11 repelling beads joined by 10 springs into a tree

Classical beads a to k move in a plane. Each of the springs ab, bc, bk, cd, de, di, ef, fg, fh, ij has the energy r²/2, and each of the 55 pairs of beads adds 1/r, r being their distance. Springs can cross. Enclose the lowest energy E₀.

Bounds are rounded outwards (lower ones down, upper ones up), the best c down, and energies in other dimensions up. Unless stated otherwise, gaps come from the printed bounds.

For any w > 0, 1/r ≥ m(w) − wr²/2 with m = (3/2)w^(1/3), and equality at w = 1/r³. Giving each pair a weight w leaves Σ m(w) plus a quadratic form in the positions, with the matrix Ω = L − L(w), where L is the springs' graph Laplacian and L(w) that of the weights. So Ω ⪰ 0 proves E₀ ≥ Σ m(w).

Equal weights. The degrees are 1, 3, 2, 3, 2, 3, 1, 1, 2, 1, 1, and det(λ − L) = λ(λ − 1)³(λ² − 4λ + 1)(λ² − 7λ + 11)(λ³ − 6λ² + 8λ − 1). Its lowest nonzero root, 0.1392, must cover the eigenvalue 11w of L(w), so w = 0.01265 (rounded down) and E₀ ≥ 19.22.

Paths. There are 10, 12, 10, 11, 8, 4 pairs at graph distances D = 1, 2, 3, 4, 5, 6. Try w = c/D³. By Cauchy–Schwarz a pair's r² is at most D times the sum of r² along a shortest path, so it loads each spring there by c/D², shared equally among such paths. The loads, divided by c, are
cd de: 1 + 3/4 + 6/9 + 8/16 + 6/25 + 4/36 = 3.2678
bc ef: 1 + 3/4 + 4/9 + 6/16 + 6/25 + 4/36 = 2.9206
di: 1 + 3/4 + 4/9 + 6/16 + 4/25 = 2.7294
ab bk fg fh: 1 + 2/4 + 1/9 + 2/16 + 2/25 + 2/36 = 1.8717
ij: 1 + 1/4 + 2/9 + 2/16 + 4/25 = 1.7572
Loads up to 1 keep Ω ⪰ 0, so c ≈ 0.3060. The unrounded c gives m ≈ 1.0108, 0.5054, 0.3369, 0.2527, 0.2022, 0.1685 and E₀ ≥ 24.61. Testing Ω directly allows c = 0.3824, for 26.51.

Free weights. E is convex in the Gram matrix of the beads, so its minimum in 10 dimensions is easy to find, and its unrounded distances give the best w, here rounded down.
pairs | D | r | w | m | r in 2D
ab bk fg fh | 1 | 1.221 | 0.548 | 1.2275 | 1.22
bc ef | 1 | 1.509 | 0.29 | 0.9929 | 1.51
cd de | 1 | 1.581 | 0.252 | 0.9475 | 1.58
di | 1 | 1.418 | 0.35 | 1.0571 | 1.42
ij | 1 | 1.180 | 0.609 | 1.2714 | 1.18
ac ck eg eh | 2 | 2.501 | 0.0639 | 0.5997 | 2.50–2.51
ak gh | 2 | 1.804 | 0.17 | 0.8309 | 1.79
bd df | 2 | 3.090 | 0.0338 | 0.4850 | 3.09
ce | 2 | 2.898 | 0.041 | 0.5172 | 2.91
ci ei | 2 | 2.512 | 0.063 | 0.5969 | 2.51
dj | 2 | 2.598 | 0.057 | 0.5773 | 2.60
ad dg dh dk | 3 | 4.016 | 0.0154 | 0.3732 | 4.02–4.03
be cf | 3 | 4.334 | 0.0122 | 0.3453 | 4.35
bi fi | 3 | 3.869 | 0.0172 | 0.3872 | 3.87
cj ej | 3 | 3.541 | 0.0225 | 0.4235 | 3.54
ae cg ch ek | 4 | 5.214 | 0.00705 | 0.2876 | 5.04–5.42
ai gi hi ik | 4 | 4.735 | 0.00942 | 0.3168 | 4.48–4.99
bf | 4 | 5.695 | 0.00541 | 0.2633 | 5.71
bj fj | 4 | 4.748 | 0.00934 | 0.3159 | 4.74
af bg bh fk | 5 | 6.529 | 0.00359 | 0.2297 | 6.26–6.84
aj gj hj jk | 5 | 5.542 | 0.00587 | 0.2706 | 5.13–5.92
ag ah gk hk | 6 | 7.336 | 0.00253 | 0.2044 | 6.59–7.92
Ω has the diagonal 0.172, 1.529, 1.177, 1.96, 1.177, 1.529, 0.172, 0.172, 0.843, 0.247, 0.172, and exact elimination finds only the positive pivots 0.172, 0.339, 0.288, 0.542, 0.564, 0.840, 0.002, 0.002, 0.02, 0.0003. So E₀ ≥ 28.374. Weights of 14 digits (0.01 s) give 28.390, and with the best of 150 descents in 2D,
28.390 ≤ E₀ ≤ 28.407.

Relative to the upper bound, the gap is 32% with equal weights, 13% with paths, 6.7% with the best c and 0.060% with free weights. The relaxed optimum spans 4 dimensions (numerically), with Σx² = 72.6, 18.6, 1.63, 1.63 along its principal axes. The trial has Σx² = 73.7, 21.2. Of the gap, from unrounded values, 0.3% is the quadratic form Ω, and the tangents lose 99.7%, led by the rows of aj (33.8%), ai (22.4%) and ag (22.1%). The best energies found in 1D (32.869) and in 3D (28.391) obey the same bound.